A bulk exciton with Rashba coupling in both bands

In effective atomic units, H = ½p² + ½(σ_xp_y − σ_yp_x) + 0.1(τ_xp_y − τ_yp_x) − 1/r describes the relative motion at zero total momentum, with Pauli matrices σ and τ for the two carriers and no exchange. Enclose E, the lowest level with J_z = L_z + (σ_z + τ_z)/2 = 2 and even parity in z, in the 3D continuum.

Bounds are rounded outwards (lower ones down, upper ones up). Gaps and percentages come from the printed numbers.

Without the attraction, H₀ has the lowest band ½p² − √((0.6p_y)² + (0.6p_x)²). Its minimum is at |p| = 0.6, where the energy is E₀ = −0.6²/2 = −0.18.

Absorbing the coupling into a matrix gauge field costs at most (0.36 + 0.36)/2, so the diamagnetic inequality gives E ≥ −0.5 − 0.36 = −0.86. Giving 0.225p² to the attraction puts its lowest level in this sector, n = 2, at −0.125/0.45. Then the band of H₀ − 0.225p² starts at −0.6²/1.1 = −18/55. Together, E ≥ −0.6051. From above, the trial function r e^(−λr) with nℓ, m, spin = 2p, 1, ↑↑ has ⟨H⟩ = 0.5λ² − 0.5λ, and λ = 0.5 gives E ≤ −0.125.

To prove E ≥ ε, show that H − ε has no negative eigenvalue. For a share t of the kinetic energy, write H − ε = [t(p² + λ²)/2 − 1/r] + W. The bracket is diagonal in the Sturmians, which are Coulomb functions with the common exponent λ and ⟨1/r⟩ = 1. Its entries are tλn − 1, with n = radial nodes + ℓ + 1, so only the first few are negative. If W ≥ 0, then W ≥ WP(PWP)⁻¹PW for any projector P (Aronszajn), and with P on a few Sturmians that leaves a finite matrix. For one function φ, with w = ⟨s, Wφ⟩ on each Sturmian s, the determinant changes sign, so that one negative eigenvalue is lifted, if ⟨φ, Wφ⟩ + Σw²/(tλn − 1) < 0. Sturmians left out of a table have w = 0.

Take t = 0.4, λ = 1 and ε = −0.501. Then the band of H₀ − 0.2p² starts at −0.6²/1.2 = −0.3. That is at least ε + tλ²/2 = −0.301, so W ≥ 0. For the single Sturmian φ with nℓ, m, spin = 2p, 1, ↑↑,
  Wφ = [1.2/r + 0.001 + ½(σ_xp_y − σ_yp_x) + 0.1(τ_xp_y − τ_yp_x)]φ.
The table has each operator's element between s and φ at λ = 1. By scaling, w is their sum with the weights 0.001, 0.5 and 0.1, plus 1.2 for s = φ.
s (nℓ, m, spin) | overlap | σ_xp_y − σ_yp_x | τ_xp_y − τ_yp_x | w | tλn − 1 | w²/(tλn − 1)
2p, 1, ↑↑ | 2 | 0 | 0 | 1.202 | −0.2 | −7.224
3p, 1, ↑↑ | −1 | 0 | 0 | −0.001000 | 0.2 | 5.0e-6
3d, 2, ↑↓ | 0 | 0 | −2 | −0.2000 | 0.2 | 0.2000
3d, 2, ↓↑ | 0 | −2 | 0 | −1.000 | 0.2 | 5.000
The last column and ⟨φ, Wφ⟩ = 1.202 add up to −0.82 < 0. That lifts the bracket's only negative entry, so E ≥ −0.501.

Now P takes all Sturmians with n ≤ N. The upper bound is Rayleigh–Ritz's in the same shells, with its own λ, and both are checked in interval arithmetic.
N | functions | λ | t | lower | upper | gap/binding | seconds, given λ
2 | 1 | 1 | 0.4 | −0.501 | −0.12 | 1.7 | 0.008
3 | 4 | 0.95 | 0.352 | −0.439 | −0.353 | 0.37 | 0.009
4 | 9 | 0.95 | 0.33 | −0.4183 | −0.397 | 0.093 | 0.008
6 | 25 | 0.95 | 0.32 | −0.41018 | −0.40901 | 0.0051 | 0.01
8 | 49 | 0.95 | 0.32 | −0.409727 | −0.409675 | 2.3e-4 | 0.01
11 | 100 | 0.95 | 0.32 | −0.40970827 | −0.40970789 | 1.7e-6 | 0.02
15 | 196 | 0.95 | 0.32 | −0.40970814305 | −0.40970814267 | 1.7e-9 | 0.04
The binding energy obeys 0.22970814267 ≤ E₀ − E ≤ 0.22970814305, and relative gaps use its lower end. The earlier lower bounds fall short of the best upper one by 196% (diamagnetic inequality), 85% (shared kinetic energy) and 40% (one-function projection).

Perturbation theory from −1/8 adds −0.52 (ℓ = 2) at second order. Its total, −0.645, is below the best lower bound by 102% of the binding energy.

Keeping only the lowest angular momenta, at N = 8 and the same λ, with t searched afresh:
max ℓ | its weight in ψ at N = 15 (uncertified) | lower | upper
1 | 0.4053 | −0.500 | −0.12
2 | 0.4331 | −0.436 | −0.360
3 | 0.1374 | −0.4162 | −0.4028
4 | 0.0184 | −0.4113 | −0.4077
5 | 0.0048 | −0.40999 | −0.40937

The best Ritz function's moments (uncertified), with the first trial's in brackets, are ⟨1/r⟩ ≈ 0.343 (0.250), ⟨r⟩ ≈ 3.52 (5.00), ⟨σ_xp_y − σ_yp_x⟩ ≈ −0.812 (0), ⟨τ_xp_y − τ_yp_x⟩ ≈ −0.705 (0), ⟨σ_z⟩ ≈ 0.139 (1.00) and ⟨σ·τ⟩ ≈ 0.918 (1.00).

Other levels, bounded the same way:
sector | level | lower | upper | level − E ≥ | ≤
J_z = 0, even mirror parity, even in z | 1 | −0.79632 | −0.79631 | −0.38662 | −0.38660
J_z = 0, odd mirror parity, even in z | 1 | −0.64281 | −0.64280 | −0.23311 | −0.23309
J_z = 1, even in z | 1 | −0.73430 | −0.73424 | −0.32460 | −0.32453

Varying a factor on the coupling:
factor | E₀ | binding at least | at most
0.3 | −0.0162 | 0.14670 | 0.14671
0.7 | −0.0882 | 0.19413 | 0.19414
1 | −0.18 | 0.22970 | 0.22971
1.4 | −0.3528 | 0.27488 | 0.27490